Barta bounds for the even (2,2) level of charges 1 and 1 in a plane at R = 15

An electron in ℝ² has H = −½Δ − 1/r_A − 1/r_B in atomic units, with A and B fixed 15 apart. With ξ = (r_A+r_B)/15 and η = (r_B−r_A)/15, the even (2,2) state is f(ξ)g(η), where f has 2 nodes and g has 2 nodes. We enclose its energy E without any integral.

Bounds are rounded outwards (lower ones down, upper ones up). Gaps come from the printed bounds.

For E = −(2/225)p², 2r_Ar_B(H−E) acts on fg as the sum of
X = −(ξ²−1)∂² − ξ∂ + p²(ξ²−1) − 30ξ and Y = −(1−η²)∂² + η∂ + p²(1−η²).
X's third eigenvalue α and Y's third β grow with p and cancel at this level, so α + β ≥ 0 at some p proves E ≥ −(2/225)p². Barta's inequality, applied between the nodes, keeps them within the ranges of Xf/f and Yg/g for trial functions with the right numbers of nodes. These ratios have poles unless Xf and Yg vanish at the nodes.

From below, take p = 3.243, t = (ξ−1)/(ξ+1) in [0,1), and f = (ξ+1)^(4.1254) e^(−3.243ξ)h(t). Then Xf/f has the term (6.486×4.6254 − 30)ξ ≥ 0.0003444, and the rest is −28.8200 − 14.9562t − [t(1−t)²h″ + (0.5 − 6.7212t − 6.7508t²)h′]/h. Put h = (t−0.03155)(t−0.23227)exp(∫v dt) with v ≈ 0.2311 − 0.0324t, which makes Xf vanish at 0.03155 and 0.23227. That makes the rest
−10.9351 − 0.0799t + 0.2329t² − 0.1412t³ + 0.0171t⁴ − 0.0011t⁵,
whose turning and end values are −10.9351 at t = 0, −10.9429 at 0.21 and −10.9072 at 1. Adding the ξ term's 0.0003444, α ≥ −10.943.
Put g = (η+0.8866)(η−0.8866)exp(∫v dη) with v = ℓ + (η+0.8866)(η−0.8866)(−0.4562η), where ℓ ≈ 1.7010η has the least degree that makes Yg vanish at −0.8866 and 0.8866. Then Yg/g = 10.5170 − 10.5170η² − (1−η²)(2.0596 + 2.8734η² − 1.8792η⁴ + 0.2081η⁶) + η(2.0596η − 0.4562η³) − (−2.5443 − 8.6289η² + 1.8248η⁴), the last bracket coming from differentiating the factor (η+0.8866)(η−0.8866). That is
11.0018 − 0.6424η² + 2.4716η⁴ − 2.0873η⁶ + 0.2081η⁸,
whose turning and end values are 11.0018 at η = 0, 10.9538 at ±0.40, 11.0975 at ±0.84 and 10.9518 at ±1. So β ≥ 10.951, α + β ≥ 0.008, and E ≥ −(2/225)(3.243)² ≥ −0.09349. Here and below, coefficients are shown rounded, but each step and value uses the exact ones.

From above, take p = 3.2375, and f = (ξ+1)^(4.1332) e^(−3.2375ξ)h(t). Then Xf/f has the term (6.475×4.6332 − 30)ξ ≤ −0.00003, and the rest is −28.8291 − 15.0167t − [t(1−t)²h″ + (0.5 − 6.6836t − 6.7664t²)h′]/h. Put h = (t−0.03169)(t−0.23293)exp(∫v dt) with v ≈ 0.2352 − 0.0416t, which makes Xf vanish at 0.03169 and 0.23293. That makes the rest
−11.0223 − 0.0204t + 0.1093t² − 0.1696t³ + 0.0230t⁴ − 0.0017t⁵,
whose turning and end values are −11.0223 at t = 0, −11.0234 at 0.13, −11.0229 at 0.32 and −11.0818 at 1. Adding the ξ term's −0.00003, α ≤ −11.022.
Put g = (η+0.8857)(η−0.8857)exp(∫v dη) with v = ℓ + (η+0.8857)(η−0.8857)(−0.4286η), where ℓ ≈ 1.6824η has the least degree that makes Yg vanish at −0.8857 and 0.8857. Then Yg/g = 10.4814 − 10.4814η² − (1−η²)(2.0186 + 2.7891η² − 1.7304η⁴ + 0.1837η⁶) + η(2.0186η − 0.4286η³) − (−2.5495 − 8.4441η² + 1.7144η⁴)
= 11.0123 − 0.7891η² + 2.3765η⁴ − 1.9141η⁶ + 0.1837η⁸,
whose turning and end values are 11.0123 at η = 0, 10.9337 at ±0.48, 11.0121 at ±0.83 and 10.8693 at ±1. So β ≤ 11.013, α + β ≤ −0.009, and E ≤ −(2/225)(3.2375)² ≤ −0.09316.

At p = 3.243, α's floor −10.943 becomes −20.22 with the node 0.03155 at 0.02155, −146.58 with the node 0.03155 at 0.04155, −59.89 with the node 0.23227 at 0.22227 and −12.80 with the node 0.23227 at 0.24227. At p = 3.243, β's floor 10.951 becomes 7.47 with the node ±0.8866 at ±0.8366, 8.88 with the node ±0.8866 at ±0.9366 and 10.47 without the coefficient −0.4562. Without (ξ+1)^(4.1254), Xf/f would fall like −26.757ξ and give no bound.

Tuning p, the nodes and the polynomials in the two exponents, of the listed degrees in t and η, gives these bounds on E. It starts from a fit to the finite-difference results below. The slack is how far the floors lie under α and β at the true p.
degrees | lower | upper | gap/(−E) | slack under α, β | time
2, 2 | −0.0945 | −0.0924 | 2.2% | 0.003, 0.4 | 80 ms
2, 4 | −0.09345 | −0.09319 | 0.28% | 0.003, 0.03 | 70 ms
3, 6 | −0.093369 | −0.093340 | 0.031% | 1×10⁻⁵, 0.006 | 70 ms
3, 8 | −0.0933532 | −0.0933495 | 0.0040% | 1×10⁻⁵, 0.0006 | 80 ms
4, 10 | −0.09335168 | −0.09335125 | 0.00046% | 2×10⁻⁶, 6×10⁻⁵ | 90 ms
5, 14 | −0.0933514940 | −0.0933514882 | 6.2×10⁻⁶% | <10⁻⁶, <10⁻⁶ | 0.1 s

Finite differences, uncertified, give E ≈ −0.0933515 and α = −β ≈ −10.97, with f vanishing at t ≈ 0.032 and 0.233 and g vanishing at η ≈ ±0.887.